Raising a 2-RDM bound without knowing the answer: 5 electrons in 5 orbitals of NF⁺ at 1.65 Å

NF⁺, with its nuclei 1.65 Å apart along z. We keep 5 electrons in 5 atom-centred combinations of ROHF/cc-pVDZ orbitals of the doublet, and freeze the other 10. They are 1 = s(N), 2 = p(N→F), 3 = p(F→N), 4 = px(N), 5 = py(N).

H = Σ h_pq E_pq + ½ Σ (pq|rs)(E_pq E_rs − δ_qr E_ps), where E_pq = a_p†a_q + b_p†b_q, and a and b annihilate up and down electrons. Our bounds are for this finite model, defined by these rounded integrals, with h_pq = h_qp, (pq|rs) = (qp|rs) = (rs|pq) and all others zero. All energies are in millihartree.
h11 = −3769, h22 = −3497, h33 = −2570, h44 = −3408, h55 = −3321, h12 = −194, h13 = −109, h23 = −220
(11|11) = 756, (11|22) = 688, (11|33) = 309, (11|44) = 722, (11|55) = 692, (22|22) = 809, (22|33) = 408, (22|44) = 702, (22|55) = 671, (33|33) = 979, (33|44) = 341, (33|55) = 344, (44|44) = 782, (44|55) = 672, (55|55) = 716
(12|12) = 113, (13|13) = 3, (14|14) = 142, (15|15) = 136, (23|23) = 10, (24|24) = 47, (25|25) = 43, (34|34) = 1, (35|35) = 2, (45|45) = 38
(11|12) = −51, (11|13) = 13, (11|23) = −7, (22|12) = 63, (22|13) = 9, (22|23) = 11, (33|12) = 65, (33|13) = −28, (33|23) = −7, (44|12) = 15, (44|13) = 7, (44|23) = −2, (55|12) = 13, (55|13) = 6, (55|23) = −1
(12|13) = −7, (12|23) = 14, (13|23) = 2, (14|24) = 27, (14|34) = −1, (15|25) = 24, (15|35) = −1, (24|34) = −1, (25|35) = −1

We want a good lower bound on the energy E of the lowest doublet, and will compare with a trial state only at the end. The variational 2-RDM (two-electron reduced density matrix) lower bound, or bootstrap, is a semidefinite program. Its unknowns are the one- and two-body moments (expectation values), and it minimizes ⟨H⟩ under conditions that the true state meets. The moments that it finds, the minimizer, need not be those of any state. They can be taken real, and averaged over spin rotations and the changes of orbitals' signs that leave H unchanged. For an open shell, averaging over rotations makes the program smaller but the bound weaker. We start with the sum rules ⟨N⟩ = 5, ⟨E_pq N⟩ = 5⟨E_pq⟩ and ⟨S²⟩ = ¾, and with ⟨O†O⟩ ≥ 0 for every O that removes two electrons (the P condition), adds two (Q) or moves one (G). At each step we try further conditions, going on to larger ones, up to a limit, if none gains much. We shortlist them by their results, and from that list keep the cheapest that gains at least half as much as the best.

For orbital 1, say, α1 = a1†a1, β1 = b1†b1, α1′ = 1 − α1, n1 = E11, m1 = 2 − n1, q1 = n1 − 1, S1 is its spin, and s1 projects on single occupation. Numbers are computed in floating point unless they are called proved. Proved bounds are rounded outwards. Unproved energies and gains can be off by 1 in their last digit, as we round them so that they add up. Working uses the printed numbers, an expectation value given without working uses the unrounded moments, and a 0 may be a small number rounded.

Step 1. P, Q and G give −11951.657. We show a few of the moments, rounded, in units of 10⁻⁴.
moment | meaning | minimizer
n5 | electrons in py(N) | 2418
q4 | excess electrons in px(N) | −1566
m1 | holes in s(N) | 804
q2q3 | excess electrons in p(N→F) times excess electrons in p(F→N) | −2413
q4n5 | excess electrons in px(N) times electrons in py(N) | −1573
m1n5 | holes in s(N) times electrons in py(N) | 1330
S2·S3 | spin correlation of p(N→F) and p(F→N) | −5528
S3·S4 | spin correlation of p(F→N) and px(N) | −1308
S2·S4 | spin correlation of p(N→F) and px(N) | 830
E32 | an electron from p(N→F) to p(F→N) | 8329
E51² | a pair from s(N) to py(N) | −2708
E32² | a pair from p(N→F) to p(F→N) | 2421

Erdahl's T1 condition is ⟨O†O + OO†⟩ ≥ 0 for any sum O of products of three annihilators. The three-body terms cancel. T2 is like T1, but for products of a creator followed by two annihilators. The negative eigenvalues of the whole T1 matrix, over spin orbitals, add up to −1834 in those units, with most weight on products of the orbitals 234 (28%), 145 (17%), 155 (9%) and 123 (9%). Those of T2 add up to −7359, led by 3†23 (8%), 2†23 (8%), 4†23 (6%) and 3†34 (6%).

To find the numbered tests, we scan thousands of simple inequalities at the minimizer, and pick a few that it breaks, favouring short ones with a large estimated gain.

(1) While s(N) holds one electron, the other orbitals have spin 0 or 1, to make ½ in all. Then S1·S = ½(S² + S1² − (S − S1)²) is ¾ or −¼. So S1·S ≤ ¾ s1.
⟨S1·S⟩ = ⟨¾ s1 + S1·S2 + S1·S3 + S1·S4 + S1·S5⟩ = ¾(130) + 29 + (−59) + 137 + 56 = 260.5
⟨¾ s1 − S1·S⟩ = ¾(130) − 260.5 = −163, which is impossible.

(2) The spin of px(N) can couple to s(N) only while that holds one electron, and S1·S4 is −¾ in a singlet and ¼ in a triplet. So S1·S4 ≤ ¼ s1.
⟨¼ s1 − S1·S4⟩ = ¼(130) − 137 = −104.5, which is impossible.

T2′ extends T2 by letting each of its two squares add its own single annihilators, on any of the same orbitals, to O. Braces limit O to some orbitals. Three sets in braces give the orbitals for each of O's three factors. Doublet or quartet limits O to that spin. We can ask that a few orbitals have a positive reduced density matrix, with only the electron numbers and spins that the other orbitals can complete. Its higher moments are new unknowns, shared with any other condition on those orbitals.
A condition's cost is its number of Lagrange multipliers: one for an equation or inequality, and r(r + 1)/2 for each spin block with r rows, which makes 1000 for P, Q and G. Its least eigenvalue is that of its matrix at the current minimizer, in the moments' units, with a row for each distinct product of operators. Its gain is the rise in the bound when we add it and solve again. A density matrix has a row for each allowed state. Higher moments are chosen to make the least eigenvalue as large as possible, even where kept conditions share them.
To search for good orbitals for a type of condition, we estimate the gains of many choices, solve with up to three of the most promising, and list the best. Other candidates may just take the orbitals of a numbered test. In all we solve with 11 conditions, and list 8.
condition | cost | least eigenvalue | gain
(1) alone | 1 | – | 0.797
T1 on {1,5} | 3 | −55 | 0.122
(1) for every choice of orbitals | 5 | – | 0.865
doublet T2 on {1}†{4}{1,2} | 10 | −163 | 1.411
density matrix of {1,4} | 15 | −52 | 0.715
(2) for every choice of orbitals | 20 | – | 0.822
T2 on {1}†{4}{1,2,3} | 27 | −173 | 1.735
T2′ on {1}†{4}{1,2} | 58 | −169 | 1.449
We keep doublet T2 on {1}†{4}{1,2}, and the bound rises to −11950.246.

Step 2. From here on we mostly pick moments that have changed a lot, or that a test below depends on.
moment | meaning | last minimizer | minimizer
q4 | excess electrons in px(N) | −1566 | −2491
s4 | px(N) singly occupied | 8376 | 7419
S1·S5 | spin correlation of s(N) and py(N) | 56 | 94
S2·S4 | spin correlation of p(N→F) and px(N) | 830 | 633
E41² | a pair from s(N) to px(N) | −623 | −961

The negative eigenvalues of T1 add up to −2364, led by 234 (28%), 145 (13%), 224 (7%) and 155 (6%). Those of T2 add up to −7868, led by 4†23 (10%), 3†24 (7%), 3†23 (6%) and 2†23 (6%).

(3) X = β2 + β3 + β4 − α2 − α3 takes integer values, so X(X − 1) ≥ 0.
⟨½X(X − 1)⟩ = ⟨α2 + α3 − α2β2 + α2α3 − β2α3 − α2β3 + β2β3 − α2β4 + β2β4 − α3β3 − α3β4 + β3β4⟩ = 4925 + 5030 − 1230 + 39 − 3715 − 3715 + 39 − 1570 + 1992 − 1232 − 2348 + 1557 = −228, which is impossible.

(4) Let T = S2 + S3, the spin of p(N→F) and p(F→N), and R = S − T. They must couple to spin ½, so T·S = ½(S² + T² − R²) is 0 if T² = 0, and otherwise has these ranges: T² = ¾, −¼ to ¾; T² = 2, −½ to 1. So T² + 3 T·S ≥ 0.
⟨T²⟩ = ⟨¾ s2 + ¾ s3 + 2 S2·S3⟩ = ¾(7390) + ¾(7596) + 2(−5515) = 209.5
⟨T·R⟩ = ⟨S1·S2 + S2·S4 + S2·S5 + S1·S3 + S3·S4 + S3·S5⟩ = 26 + 633 + 329 + (−40) + (−1187) + (−421) = −660
With T·S = T² + T·R, ⟨T² + 3 T·S⟩ = ⟨4 T² + 3 T·R⟩ = 4(209.5) + 3(−660) = −1142, which is impossible.

(5) W = S1·S3 − 3 S1·S5 vanishes unless s(N) has an unpaired electron. If only orbital 3 has one too, W ≥ −¾, and if only 5 has, W ≥ −¾. If both have, W is −½ in the quartet and ½ ± ½√13 in the doublets. So, rounding down, W ≥ −(11/8) s1.
⟨(11/8) s1 + S1·S3 − 3 S1·S5⟩ = (11/8)(148) + (−40) − 3(94) = −118.5, which is impossible.

We solve with 13 conditions, and list 10.
condition | cost | least eigenvalue | gain
(5) alone | 1 | – | 0.124
(4) for every choice of orbitals | 10 | – | 0.696
T2 on {1}†{4}{1,2,3} | 27 | −31 | 0.324
(3) for every choice of orbitals | 30 | – | 0.349
T2 on {1}†{1,3}{2,3} | 34 | −47 | 0.552
doublet T2 on {1,2}†{5}{1,2} | 36 | −80 | 0.531
T1 on {1,2,3} | 37 | −77 | 1.473
quartet T1 | 55 | −135 | 0.790
(5) for every choice of orbitals | 60 | – | 0.124
density matrix of {2,3,4} | 103 | −21 | 1.508
The last addition has cut the gain of T2 on {1}†{4}{1,2,3} from 1.735 to 0.324. We keep T1 on {1,2,3}, and the bound rises to −11948.773.

Step 3.
moment | meaning | last minimizer | minimizer
n5 | electrons in py(N) | 3350 | 2317
s4 | px(N) singly occupied | 7419 | 8343
m1q4 | holes in s(N) times excess electrons in px(N) | 144 | 230
q2q3 | excess electrons in p(N→F) times excess electrons in p(F→N) | −2403 | −2338
E51² | a pair from s(N) to py(N) | −2220 | −2573

The negative eigenvalues of T1 add up to −2337, led by 234 (33%), 145 (15%), 235 (11%) and 144 (9%). Those of T2 add up to −6332, led by 4†23 (11%), 3†34 (8%), 3†24 (7%) and 2†34 (6%).

(6) This tests the spins and occupations of s(N), px(N) and py(N) with the T1 operators u = a1a4b5 and v = a1b4a5, writing (u,v) for ⟨u†v + vu†⟩.
(u,u) = ⟨α1α4β5 + α1′α4′β5′⟩ = ⟨α1′ − α1′α4 − α1′β5 + α4β5⟩ = 343 − 227 − 285 + 162 = −7, which is already impossible
(v,v) = ⟨α1β4α5 + α1′β4′α5′⟩ = ⟨α1′ − α1′β4 − α1′α5 + β4α5⟩ = 343 − 231 − 255 + 162 = 19
(u,v) = ⟨−a4†b5†b4a5⟩ = 162
For O = u − v, (O,O) = −7 + 19 − 2(162) = −312, which is impossible.

(7) An orbital that is empty or doubly occupied acts as a spin ½ (Anderson's pseudospin), which adding a pair flips. W = ¼[(n2 − 1)(n3 − 1) + (E23² + E32²)] is a product of the pseudospins of p(N→F) and p(F→N). It is ¼ or −¾ if neither is singly occupied, and otherwise 0. So W ≤ ¼(1 − s3).
⟨¼(1 − s3) − W⟩ = ⟨¼ − ¼ s3 − ¼ q2q3 − ½ E32²⟩ = 2500 − ¼(7597) − ¼(−2338) − ½(2416) = −22.75, which is impossible.

We solve with 15 conditions, and list 8.
condition | cost | least eigenvalue | gain
(7) alone | 1 | – | 0.401
T1 on {1,4,5} | 37 | −158 | 1.018
quartet T1 | 55 | −190 | 1.135
density matrix of {2,3,4} | 103 | −19 | 1.126
doublet T2 on {1,2,3}†{4}{1,2,3} | 171 | −155 | 1.955
T2 on {1,2,3}†{4}{1,2,3} | 216 | −332 | 2.557
T1 on {1,2,3,4} | 220 | −190 | 1.253
T2′ on {1,2}†{1,2}{2,3} | 231 | −72 | 1.692
The last addition has raised the gain of quartet T1 from 0.790 to 1.135. We keep doublet T2 on {1,2,3}†{4}{1,2,3}, and the bound rises to −11946.818.

Step 4.
moment | meaning | last minimizer | minimizer
q4 | excess electrons in px(N) | −1582 | −2358
s4 | px(N) singly occupied | 8343 | 7511
m1q4 | holes in s(N) times excess electrons in px(N) | 230 | 325
E41² | a pair from s(N) to px(N) | −578 | −843
E41E42 | electrons from s(N) to px(N) and from p(N→F) to px(N) | −198 | −320

The negative eigenvalues of T1 add up to −1712, led by 145 (21%), 235 (20%), 234 (17%) and 144 (16%). Those of T2 add up to −3922, led by 2†23 (9%), 3†23 (9%), 3†34 (6%) and 1†23 (6%).

(8) This tests the amplitude for moving a pair from px(N) to py(N) with the T1 operators u = a1a4b4 and v = a1a5b5.
(u,u) = ⟨α1α4β4 + α1′α4′β4′⟩ = ⟨α1′ − α1′α4 − α1′β4 + α4β4⟩ = 328 − 248 − 242 + 65 = −97, which is already impossible
(v,v) = ⟨α1α5β5 + α1′α5′β5′⟩ = ⟨α1′ − α1′α5 − α1′β5 + α5β5⟩ = 328 − 233 − 272 + 143 = −34, which is already impossible
(u,v) = ⟨a5†b5†b4a4⟩ = 68
For O = u − v, (O,O) = −97 + (−34) − 2(68) = −267, which is impossible.

We solve with 12 conditions, and list 8.
condition | cost | least eigenvalue | gain
(8) alone | 1 | – | 0.452
T1 on {1,4,5} | 37 | −175 | 1.174
quartet T1 | 55 | −78 | 0.956
T2′ on {2,3} | 81 | −36 | 0.511
T2 on {1,2,3}†{4}{1,2,3} | 216 | −115 | 0.602
T1 on {1,3,4,5} | 220 | −175 | 1.251
doublet T2 on {1,2,3} | 378 | −98 | 2.283
T2′ on {1,2,3}†{2,3}{1,2,3} | 510 | −108 | 2.645
We keep doublet T2 on {1,2,3}, and the bound rises to −11944.535.

Step 5.
moment | meaning | last minimizer | minimizer
n5 | electrons in py(N) | 3024 | 1829
s4 | px(N) singly occupied | 7511 | 8622
S1·S5 | spin correlation of s(N) and py(N) | 59 | 33
S3·S5 | spin correlation of p(F→N) and py(N) | −422 | −154
E51² | a pair from s(N) to py(N) | −2258 | −2450

The negative eigenvalues of T1 add up to −1011, led by 234 (23%), 145 (21%), 235 (9%) and 144 (9%). Those of T2 add up to −4091, led by 3†23 (8%), 2†33 (8%), 2†23 (8%) and 3†22 (7%).

(9) While py(N) holds one electron, the other orbitals have spin 0 or 1, to make ½ in all. Then S5·S = ½(S² + S5² − (S − S5)²) is ¾ or −¼. So S5·S ≤ ¾ s5.
⟨S5·S⟩ = ⟨¾ s5 + S1·S5 + S2·S5 + S3·S5 + S4·S5⟩ = ¾(1504) + 33 + 142 + (−154) + 143 = 1292
⟨¾ s5 − S5·S⟩ = ¾(1504) − 1292 = −164, which is impossible.

We solve with 19 conditions, and list 11.
condition | cost | least eigenvalue | gain
(9) for every choice of orbitals | 5 | – | 0.165
T2′ on {1,3} | 81 | −6.3 | 0.060
density matrices of all pairs | 150 | −6.0 | 0.179
T2 on {1,2,3}†{5}{1,2,3} | 216 | −113 | 0.342
quartet T2 on {1,3,4,5}†{1,3,4,5}{2,3,4,5} | 820 | −55 | 0.676
all of T1 | 875 | −113 | 1.421
T2′ on {1,2,3}†{3,4}{1,2,3} | 981 | −83 | 0.642
doublet T2 on {1,2,3,5}†{3,5}{1,2,3} | 990 | −244 | 0.478
T2′ on {1,2,3,4}†{1,2}{1,2,3,4} | 1806 | −342 | 1.212
T2 on {1,2,3,4}†{1,2}{2,3,4,5} | 2236 | −243 | 0.653
T2′ on {1,2,3,4} | 2928 | −433 | 1.784
We keep all of T1, and the bound rises to −11943.114.

Step 6.
moment | meaning | last minimizer | minimizer
m1 | holes in s(N) | 551 | 502
n5 | electrons in py(N) | 1829 | 1109
s4 | px(N) singly occupied | 8622 | 9308
E51² | a pair from s(N) to py(N) | −2450 | −2562
E32m1 | an electron from p(N→F) to p(F→N), times holes in s(N) | 87 | 147

The negative eigenvalues of T2 add up to −943, led by 2†33 (13%), 3†22 (11%), 3†23 (9%) and 2†23 (8%).

(10) This tests the amplitude for moving an electron from s(N) to p(F→N) with the T2 operators u = b1†a1a3, v = b1†a2a3, w = b1†a1a2 and x = b3†a1a3.
(u,u) = ⟨α1β1′α3 + α1′β1α3′⟩ = ⟨α1′ − α1′β1′ − α1′α3 + β1′α3⟩ = 5
(v,v) = ⟨β1′α2α3 + β1α2′α3′⟩ = ⟨1 − β1′ − α2 − α3 + β1′α2 + β1′α3 + α2α3⟩ = 74
(w,w) = ⟨α1β1′α2 + α1′β1α2′⟩ = ⟨α1′ − α1′β1′ − α1′α2 + β1′α2⟩ = 36
(x,x) = ⟨α1α3β3′ + α1′α3′β3⟩ = ⟨α3 − α1′α3 + α1′β3 − α3β3⟩ = 3750
(u,v) = ⟨−a2†a1 + a2†a1β1′ + a2†a1α3⟩ = −13
(u,w) = ⟨−a3†a2α1′ + a3†a2β1′⟩ = −10
(u,x) = ⟨b3†b1α1′ − b3†b1α3⟩ = −136
(v,w) = ⟨a3†a1 − a3†a1β1′ − a3†a1α2⟩ = −3
(v,x) = ⟨−a2†b3†b1a1⟩ = −228
(w,x) = ⟨−a2†b3†b1a3⟩ = 282
For O = 12u + 4v − 3w + x, (O,O) = 144(5) + 16(74) + 9(36) + 3750 + 96(−13) − 72(−10) + 24(−136) − 24(−3) + 8(−228) − 6(282) = −1258, which is impossible.

We solve with 7 conditions, and list 5.
condition | cost | least eigenvalue | gain
density matrix of {1,2,3} | 103 | −0.87 | 0.480
T2′ on {1,2,3} | 606 | −9.8 | 0.202
T2′ on {1,2,3,4} | 2928 | −194 | 1.167
T2 on {1,2,3,5}†{1,3,4,5}{1,2,3,4,5} | 5476 | −77 | 0.688
T2′ on {1,2,3,5}†{1,2,3,4,5}{1,2,3,4,5} | 6925 | −117 | 1.007
We keep T2′ on {1,2,3,4}, and the bound rises to −11941.947.

Step 7.
moment | meaning | last minimizer | minimizer
q4 | excess electrons in px(N) | −674 | −942
s4 | px(N) singly occupied | 9308 | 9035
S3·S5 | spin correlation of p(F→N) and py(N) | −67 | −182
E32 | an electron from p(N→F) to p(F→N) | 8386 | 8408
E41² | a pair from s(N) to px(N) | −197 | −294

The whole T1 matrix has hardly any negative part. The negative eigenvalues of T2 add up to −98, led by 1†15 (42%), 1†13 (13%), 3†33 (5%) and 2†15 (4%).

condition | cost | least eigenvalue | gain
quartet T1 | 55 | 13 | 0.000
T2′ on {1,2,3,5}†{3,5}{1,2,3} | 1588 | −23 | 0.270
T2′ on {1,2,3,5}†{1,2,3,4,5}{1,2,3,4,5} | 6925 | −25 | 0.348
all of T2 | 9150 | −24 | 0.475
We keep T2′ on {1,2,3,5}†{3,5}{1,2,3}, and the bound rises to −11941.677.

We stop here, as the conditions' gains have become small next to their total so far.

How much is still missing? The bound has risen by 9.980, while the sum of T2's negative eigenvalues, in units of 10⁻⁴, has gone from −7359 to −39. But that sum can't see what T2 itself misses, so a small one doesn't mean a small gap. To know, we need an upper bound.
A configuration lists the number of electrons in each orbital. The upper bound comes from a trial state, here the lowest doublet eigenvector, at −11940.655. Its main configurations, with their weights rounded down, are 21110 73.3%, 20210 12.4%, 22010 11.6%, 01112 1.3%, 12110 0.53%, 02012 0.23%. So the gap was 11.002 and is now 1.022, with 91% of it closed.

These seven additions cost 5987. Leaving out each addition in turn would lose 0.000, 0.000, 0.000, 0.000, 0.585, 1.162 and 0.270. So doublet T2 on {1,2,3}, for one, could now be dropped. For comparison, P, Q and G would leave 5.841 with all of T1 at a cost of 875, or 0.239 with all of T2′ at a cost of 10455.

For the member of the multiplet with Sz = S, which S₊ annihilates, instead of the average over rotations, P, Q and G alone would cost 2795 and leave an energy gap of 3.644.

For the conditions that we kept, the Lagrange multipliers write H as a constant plus terms with nonnegative expectation values (a sum-of-squares certificate, too long to print). Rounding them and the trial state, checking in exact arithmetic and rounding the result outwards proves −11941.678 ≤ E ≤ −11940.654.
Evaluating the certificate in the trial state shows where the remaining gap is, rounded so as to add up: 0.019 in P, 0.080 in Q, 0.406 in G, 0.138 in all of T1, 0.308 in T2′ on {1,2,3,4} and 0.071 in T2′ on {1,2,3,5}†{3,5}{1,2,3}. The other conditions have under 0.001 each.